Density-matrix conditions for 4-pyrone in the Pariser–Parr–Pople model

The molecule is C₅H₄O₂, with the SMILES O=C1C=COC=C1. Its seven heavy atoms, numbered in that order, have one π orbital each, and the seven bonds are 1–2–…–7 and 2–7. The Hamiltonian is H = −t Σ hᵢⱼ + Σ εᵢnᵢ + U Σ nᵢ↑nᵢ↓ + Σ Vᵢⱼ(nᵢ − zᵢ)(nⱼ − zⱼ), where hᵢⱼ = Σσ (c†ᵢσ cⱼσ + h.c.) hops along a bond. Here t = 2.4 eV and U = 11.26 eV. The site energy εᵢ is −4 eV on oxygen 1, −12 eV on oxygen 5, and 0 elsewhere. The core charge zᵢ is 2 on atom 5, and 1 elsewhere. The geometry is idealized as flat, with bonds of 1.4 Å, regular rings and radial bonds from the rings. The last sum has each pair of atoms once. At r Å apart, Vᵢⱼ is Ohno's form U/√(1 + (Ur/14.4)²) rounded to 0.01 eV, which at the shortest distances gives 7.59 eV at 1.40 Å, 5.25 eV at 2.425 Å and 4.68 eV at 2.80 Å.

We bound E₀, the lowest energy of this finite lattice model with eight π electrons and any spin, by minimizing ⟨H⟩ under conditions that every two-electron density matrix obeys. The dual solutions are verified in interval arithmetic.

Bounds are rounded outwards (lower ones down, upper ones up). Gaps, gains and their percentages come from the printed numbers.

The Hückel levels are −12.926, −5.706, −2.857, −2.400, 0.977, 2.400 and 4.513 eV, so eight free electrons close a shell below a gap of 3.377 eV. The best determinant found gives E₀ ≤ −30.666 eV and a Lanczos vector of spin 0 over 1225 determinants gives E₀ ≤ −31.439 eV, a correlation energy of 0.773 eV.

Averaged over spin rotations and the symmetry (3↔7, 4↔6), the one- and two-electron density matrices have 365 distinct entries, which fix ⟨H⟩ and are tied by ⟨Σnᵢ⟩ = 8 and ⟨c†c(Σnᵢ − 8)⟩ = 0. Condition D asks for ⟨A†A⟩ ≥ 0 for every combination A of products cc, which gives blocks of 28 singlet and 21 triplet pairs. Alone, it lets all 28 electron pairs take the ground state of two electrons with the one-body terms divided by 7, after the products of charges are expanded. That energy is at least −8.8108 eV for a singlet and −8.8088 eV for a triplet, so E₀ ≥ 153.43 + 28×(−8.8108) = −93.2724 eV. This puts 4.15 electrons in one orbital.

Q does the same for c†c†, and G for c†c less a constant, with 49 charge and 49 spin operators. T1 and T2 ask for ⟨A†A + AA†⟩ ≥ 0 with A made of ccc or of c†cc, in which three-electron terms cancel; T2 has 343 spin-½ and 147 spin-3/2 operators. Symmetry splits the blocks further.

conditions | largest block | seconds | E₀ ≥ | gap/correlation energy
DQ | 18 | 0.2 | −35.443 | 518%
DG | 29 | 0.6 | −31.706 | 35%
DQG | 29 | 0.7 | −31.556 | 15%
DQG + T1 | 60 | 1.6 | −31.479 | 5.2%
DQG + T2 terms within a bond | 29 | 0.8 | −31.556 | 15%
DQG + T2 terms on any two atoms | 77 | 1.3 | −31.535 | 12%
DQG + T1 + T2 | 185 | 11 | −31.453 | 1.8%

The optima found violate the missing conditions by these lowest eigenvalues, for A with a unit vector of coefficients over distinct products of spin orbitals.

optimum | Q (singlet, triplet) | G (charge, spin) | T1 (spin ½, 3/2) | T2 (spin ½, 3/2)
D | −3.0, −3.0 | −12, −12 | −3.0, −3.0 | −12, −12
DQ | imposed | −1.4, −0.27 | −0.46, −0.31 | −1.4, −0.45
DG | −0.044, −0.0095 | imposed | −0.040, −0.010 | −0.051, −0.021
DQG | imposed | imposed | −0.0082, −0.0029 | −0.014, −0.0064
DQG + T1 | imposed | imposed | imposed | −0.0024, −0.0012

A most violated T2 operator at the DQG optimum has 0.3%, 42.9% and 56.8% of its weight on one, two and three atoms. Of the 0.103 eV that T1 and T2 gain together, T1 alone brings 75% and T2 within bonds 0%. Taking one block out of DQG lowers its unrounded bound (in eV) by 3.585 for G's charge block, 0.145 for G's spin block, 0.102 for Q's singlets, 0.033 for D's singlets and 0.023 for Q's triplets, and by under 0.001 for D's triplets. Some of the uncertified optimal moments compare with the symmetry-averaged trial state's as follows.

moment | DQ | DQG | all five | trial state
⟨n₁⟩ | 1.294 | 1.535 | 1.540 | 1.541
⟨n₂⟩ | 0.998 | 0.749 | 0.737 | 0.734
⟨n₃⟩ | 1.054 | 1.009 | 1.011 | 1.011
⟨n₄⟩ | 1.119 | 1.015 | 1.012 | 1.011
⟨n₅⟩ | 1.362 | 1.667 | 1.678 | 1.680
⟨n₁↑n₁↓⟩ | 0.295 | 0.553 | 0.560 | 0.563
⟨n₂↑n₂↓⟩ | 0.075 | 0.110 | 0.114 | 0.114
⟨n₃↑n₃↓⟩ | 0.088 | 0.190 | 0.199 | 0.200
⟨n₄↑n₄↓⟩ | 0.133 | 0.198 | 0.200 | 0.200
⟨n₅↑n₅↓⟩ | 0.363 | 0.681 | 0.694 | 0.696
⟨h₁₂⟩ | 0.349 | 1.380 | 1.393 | 1.396
⟨h₂₃⟩ | 0.471 | 0.839 | 0.831 | 0.829
⟨h₃₄⟩ | 0.346 | 1.573 | 1.594 | 1.598
⟨h₄₅⟩ | 0.407 | 0.840 | 0.830 | 0.829
⟨S₁·S₂⟩ | −0.031 | −0.226 | −0.223 | −0.222
⟨S₂·S₃⟩ | −0.117 | −0.095 | −0.082 | −0.080
⟨S₃·S₄⟩ | −0.055 | −0.350 | −0.348 | −0.348
⟨S₄·S₅⟩ | −0.010 | −0.075 | −0.069 | −0.068
natural occupation 3 | 1.312 | 1.942 | 1.946 | 1.948
natural occupation 4 | 1.204 | 1.924 | 1.934 | 1.937
natural occupation 5 | 0.971 | 0.074 | 0.068 | 0.065
natural occupation 6 | 0.895 | 0.066 | 0.058 | 0.056

As the electron number N varies, the first three rungs give these lower bounds.

N | best determinant | trial spin | E₀ ≤ | DQ | DG | DQG | last gap/correlation energy
6 | −25.999 | 0 | −26.967 | −33.791 | −27.285 | −27.180 | 22%
7 | −31.888 | 1/2 | −32.621 | −41.861 | −33.008 | −32.903 | 38%
8 | −30.666 | 0 | −31.439 | −35.443 | −31.706 | −31.556 | 15%
9 | −21.283 | 1/2 | −21.855 | −24.500 | −22.401 | −22.045 | 33%
10 | −5.403 | 1 | −5.689 | −7.376 | −6.357 | −5.885 | 69%